The hyperfine ground state of a trapped electron with 20 nuclei

A spin 1/2, S₁, has H = Σ A S₁·I (model values, MHz) with 6 × ¹⁹F (I = 1/2, A = 60), 6 × ³⁹K (I = 3/2, A = 24) and 8 × ²³Na (I = 3/2, A = 8). Bound the lowest energy E₀.

Bounds are rounded outwards (lower ones down, upper ones up), term by term in the sums for δ. Errors come from the printed bounds.

E₀ is at least the sum of the minima of H's parts, and for spins a ≤ b a dot product lies between −a(b+1) and ab. Nucleus by nucleus, E₀ ≥ −6×60×(1/2)×(1/2 + 1) − 6×24×(1/2)×(3/2 + 1) − 8×8×(1/2)×(3/2 + 1) = −530.

Call the groups' total spins S₂ to S₄. A star of bonds has no sign problem, so by Perron–Frobenius the ground state has each at its largest size, K = 6×1/2 = 3 for S₂, 6×3/2 = 9 for S₃ and 8×3/2 = 12 for S₄. Lieb–Mattis gives its total spin, S = |3 + 9 + 12 − 1/2| = 47/2. The collinear state gives E₀ ≤ −(1/2)×(60×3 + 24×9 + 8×12) = −246, and group by group E₀ ≥ −60×(1/2)×(3 + 1) − 24×(1/2)×(9 + 1) − 8×(1/2)×(12 + 1) = −292.

Slice the couplings into nested layers, each with one coupling to a sum of spins S(…):
  36 S₁·S₂ ≥ −36×(1/2)×(3 + 1) = −72
  16 S₁·S(2,3) ≥ −16×(1/2)×(12 + 1) = −104
  8 S₁·S(2,3,4) ≥ −8×(1/2)×(24 + 1) = −100
So E₀ ≥ −276.

For spin 1/2 and A > 0 the ground state has every group up and the central spin down, mixed with single flip-flops. Its energy is −ΣAK/2 − δ, where the secular equation reads δ = Σ A²K/(2ΣAK + 2δ − A). Here 2ΣAK = 984 and A²K = 60²×3 = 10800, 24²×9 = 5184, 8²×12 = 768. The right side falls with δ, so upper and lower bounds alternate, starting from half the largest A:
  δ ≤ 30 gives δ ≥ 10800/984 + 5184/1020 + 768/1036 ≥ 10.97 + 5.08 + 0.74 = 16.79
  δ ≥ 16.79 gives δ ≤ 10800/957.58 + 5184/993.58 + 768/1009.58 ≤ 11.28 + 5.22 + 0.77 = 17.27
  δ ≤ 17.27 gives δ ≥ 10800/958.54 + 5184/994.54 + 768/1010.54 ≥ 11.267 + 5.212 + 0.759 = 17.238
  δ ≥ 17.238 gives δ ≤ 10800/958.476 + 5184/994.476 + 768/1010.476 ≤ 11.268 + 5.213 + 0.761 = 17.242
So E₀ ≥ −(984/4 + 17.242) = −263.242, and E₀ ≤ −263.238.

From above, couple spins of sizes a and b to c (a ⊗ b → c), step by step. In a coupled state Sᵢ acts as gᵢS(X) (projection theorem), with g = 1 at first. Joining X to Y adds the energy G times the product S(X)·S(Y), where G = Σ A gᵢgⱼ over the bonds between them:
  Align S(2,3) to 12: g = 1/4 for spin 3 and 3/4 for spin 9.
  S₁ with S(2,3), 1/2 ⊗ 12 → 23/2: product (143.75 − 0.75 − 156)/2 = −6.5, G = 60×(1/4) + 24×(3/4) = 33, energy −214.5; g scales by (0.75 − 6.5)/143.75 = −1/25 and 26/25.
  S(1,2,3) with S₄, 23/2 ⊗ 12 → 47/2: product (575.75 − 143.75 − 156)/2 = 138, G = 8×(−1/25) = −0.32, energy −44.16.
So E₀ ≤ −214.5 − 44.16 = −258.66, with S = 47/2.

Diagonalizing 4 states certifies −263.2407 ≤ E₀ ≤ −263.2406 MHz. Measured from the upper end, and relative to the 17.2406 that it gains below the collinear state, the errors are 1547% for nuclei, 167% for groups, 74% for layers, <0.01% for δ's lower bound on E₀ and 27% for the coupled state. At total Sᶻ = 47/2, ⟨Sᶻ⟩ ≈ −0.466 for S₁, 2.977 for S₂, 8.990 for S₃ and 11.999 for S₄.